Heat-bath dynamics of the paths of a 4-state Markov chain

A doubly infinite sequence of the letters a, b, c, d is a stationary Markov chain, whose transition matrix is [[2,2,1,1], [2,1,2,1], [2,2,1,1], [1,3,2,0]]/6. At rate 1 each site is redrawn given all the others. Bound the generator's gap Δ in equilibrium.

All bounds are rounded outwards (lower ones down, upper ones up). The percentage width comes from the printed bounds, as does the percentage after “at least”, which is rounded down.

Minus the generator is H = Σhᵢ, with projectors hᵢ = 1 − (conditional average over site i). In each context, with a dot for that site, the odds of a:b:c:d are
4:4:2:1 in a·a c·a
4:2:2:3 in a·b c·b
2:4:1:2 in a·c c·c
2:2:1:0 in a·d c·d
4:2:4:1 in b·a
4:1:4:3 in b·b
1:1:1:1 in b·c
2:1:2:0 in b·d
1:3:2:0 in d·a d·d
2:3:4:0 in d·b
1:6:2:0 in d·c
The moves connect all fillings of 2 or more sites, so only constants are invariant.

Path coupling gives Δ ≥ κ if a one-site difference between two copies always heals faster, by κ, than it spreads. The same update rule extends to forbidden configurations, so the copies may pass through those. The difference heals at rate 1, and spreads at the total variation by which it shifts a neighbour's law. When the site beyond is a, b, c, d, that is:
difference | left | right | worst total
a/b | 2/11, 7/44, 2/11, 1/6 | 2/11, 5/33, 7/36, 1/5 | 21/55
a/c | 7/33, 5/22, 7/33, 1/6 | 0, 0, 0, 0 | 5/22
a/d | 1/11, 1/11, 1/11, 0 | 19/66, 41/99, 1/3, 7/30 | 50/99
b/c | 26/99, 1/6, 26/99, 1/3 | 2/11, 5/33, 7/36, 1/5 | 8/15
b/d | 3/11, 1/4, 3/11, 1/6 | 7/22, 13/36, 5/12, 3/10 | 91/132
c/d | 4/15, 3/10, 4/15, 1/6 | 19/66, 41/99, 1/3, 7/30 | 707/990
So κ = 1 − 707/990 = 283/990.

H² is H plus anticommutators, and only nearby ones can be negative. They obey {hᵢ,hⱼ} ≥ −c(hᵢ + hⱼ), with c the largest canonical correlation below 1 between the two sites, given the rest. The leading cases, one for each nonzero value:
context | joint weights | c²
a··a | [[8,8,4,2], [8,4,8,2], [4,4,2,1], [2,6,4,0]] | 395307x² − 39809x + 942 = 0, x = 0.0627
a··b | [[8,4,4,6], [8,2,8,6], [4,2,2,3], [2,3,4,0]] | 49005x² − 5692x + 128 = 0, x = 0.0857
a··c | [[4,8,2,4], [4,4,4,4], [2,4,1,2], [1,6,2,0]] | (33x − 1)(4455x − 412) = 0, x = 0.0925
a··d | [[4,4,2,0], [4,2,4,0], [2,2,1,0], [1,3,2,0]] | 81675x² − 7205x + 147 = 0, x = 0.0562
b··a | [[8,8,4,2], [4,2,4,1], [8,8,4,2], [2,6,4,0]] | (33x − 1)(2904x − 157) = 0, x = 0.0541
b··b | [[8,4,4,6], [4,1,4,3], [8,4,4,6], [2,3,4,0]] | 784080x² − 86481x + 1411 = 0, x = 0.0904
b··c | [[4,8,2,4], [2,2,2,2], [4,8,2,4], [1,6,2,0]] | 427680x² − 43776x + 823 = 0, x = 0.0775
d··a | [[4,4,2,1], [12,6,12,3], [8,8,4,2], [0,0,0,0]] | 2/33
d··c | [[2,4,1,2], [6,6,6,6], [4,8,2,4], [0,0,0,0]] | 1/18
d··d | [[2,2,1,0], [6,3,6,0], [4,4,2,0], [0,0,0,0]] | 1/15
So c ≤ 0.305: H² ≥ (1 − 2c)H gives Δ ≥ 0.39.

The transfer matrix on a, b, c, d is [[2,2,1,1], [2,1,2,1], [2,2,1,1], [1,3,2,0]]/6. From (6x + 1)²x(x − 1) = 0 its top eigenvalue is 1, with left vector (91, 90, 71, 42) and right (1, 1, 1, 1). So P(aa) = 13/126, P(ab) = 13/126, P(ac) = 13/252, P(ad) = 13/252, P(ba) = 5/49, P(bb) = 5/98, P(bc) = 5/49, P(bd) = 5/98, P(ca) = 71/882, P(cb) = 71/882, P(cc) = 71/1764, P(cd) = 71/1764, P(da) = 1/42, P(db) = 1/14, P(dc) = 1/21.

Upper bounds. A test function Σₓe^(ikx)uₓ gives Δ ≤ f/S, its Dirichlet form over its variance, per site. Below, [w] is 1 where the string w occurs and 0 elsewhere. For u = [d] at k = π, f sums probability × rate × |change|² over one direction of each move that contributes: (d→a)a 1/42 × 4/11 × 1; a(d→a)b 13/504 × 4/11 × 1; a(d→a)c 13/756 × 2/9 × 1; a(d→b)a 13/1512 × 4/11 × 1; a(d→b)b 13/504 × 2/11 × 1; a(d→b)c 13/756 × 4/9 × 1; a(d→c)a 13/1512 × 2/11 × 1; a(d→c)b 13/504 × 2/11 × 1; a(d→c)c 13/756 × 1/9 × 1; b(d→a)b 5/196 × 1/3 × 1; b(d→a)c 5/294 × 1/4 × 1; b(d→b)a 5/588 × 2/11 × 1; b(d→b)b 5/196 × 1/12 × 1; b(d→b)c 5/294 × 1/4 × 1; b(d→c)a 5/588 × 4/11 × 1; b(d→c)b 5/196 × 1/3 × 1; b(d→c)c 5/294 × 1/4 × 1; c(d→a)b 71/3528 × 4/11 × 1; c(d→a)c 71/5292 × 2/9 × 1; c(d→b)a 71/10584 × 4/11 × 1; c(d→b)b 71/3528 × 2/11 × 1; c(d→b)c 71/5292 × 4/9 × 1; c(d→c)a 71/10584 × 2/11 × 1; c(d→c)b 71/3528 × 2/11 × 1; c(d→c)c 71/5292 × 1/9 × 1. S is the Fourier sum of the covariances at all distances, and both come from unrounded values. The best few distinct bounds from each length of string, with k the best multiple of π/2 or π/3 for each u:
u | mean | covariance at distance 0, 1, … | k | S | f | Δ ≤
[b] | 15/49 | 510/2401, −205/4802, 20/2401 | π | 78/245 | 0.1914 | 0.602
[d] | 1/7 | 6/49, −1/49, 1/294 | π | 6/35 | 955/8624 | 0.646
[b] − [c] | 19/294 | 0.543, −0.0954, 0.0164 | π | 0.774 | 0.503 | 0.650
[b] − [d] | 8/49 | 1014/2401, −471/4802, 151/7203 | π | 822/1225 | 0.373 | 0.556
[bc] | 5/49 | 220/2401, −25/2401, 20/21609 | π | 4/35 | 211/1617 | 1.15
[db] | 1/14 | 13/196, −1/196, 1/1176 | π | 11/140 | 0.0863 | 1.10
Optimizing u on 2, 3, 4 sites (11, 42, 159 parameters, 0.1 s) gives Δ ≤ 0.5555, 0.5526, 0.5525 at k = π.

Lower bounds. Let εₘ be the least nonzero level of m consecutive terms with the worst fixed boundary. Terms more than 1 apart commute, so their products are ≥ 0, and ‖h‖ ≤ 1. Squaring the block and adding its translates, as Knabe did, then gives Δ ≥ (mεₘ − 1)/(m − 1). Gosset and Mozgunov's weights j(m + 1 − j) on the terms give (25/21)(ε₄ − 1/5) at m = 4. A semidefinite program also finds a γ for which H² − γH splits into positive m-term pieces and positive distant products, so Δ ≥ γ.
m | largest matrix | εₘ ≥ | that boundary | Knabe | Gosset–Mozgunov | unknowns in the program | γ | seconds
2 | 15 | 0.6958 | a…c | 0.3916 | 0.3916 | 75 | 0.503 | 0.1
3 | 57 | 0.6286 | a…c | 0.4429 | 0.456 | 1377 | 0.5507 | 1
4 | 216 | 0.6023 | a…c | 0.469 | 0.478 | – | not run | 0.2

So 0.5507 ≤ Δ ≤ 0.5525, a width of 0.33% of the upper bound. The level ε₄ exceeds Δ by at least 9.0%.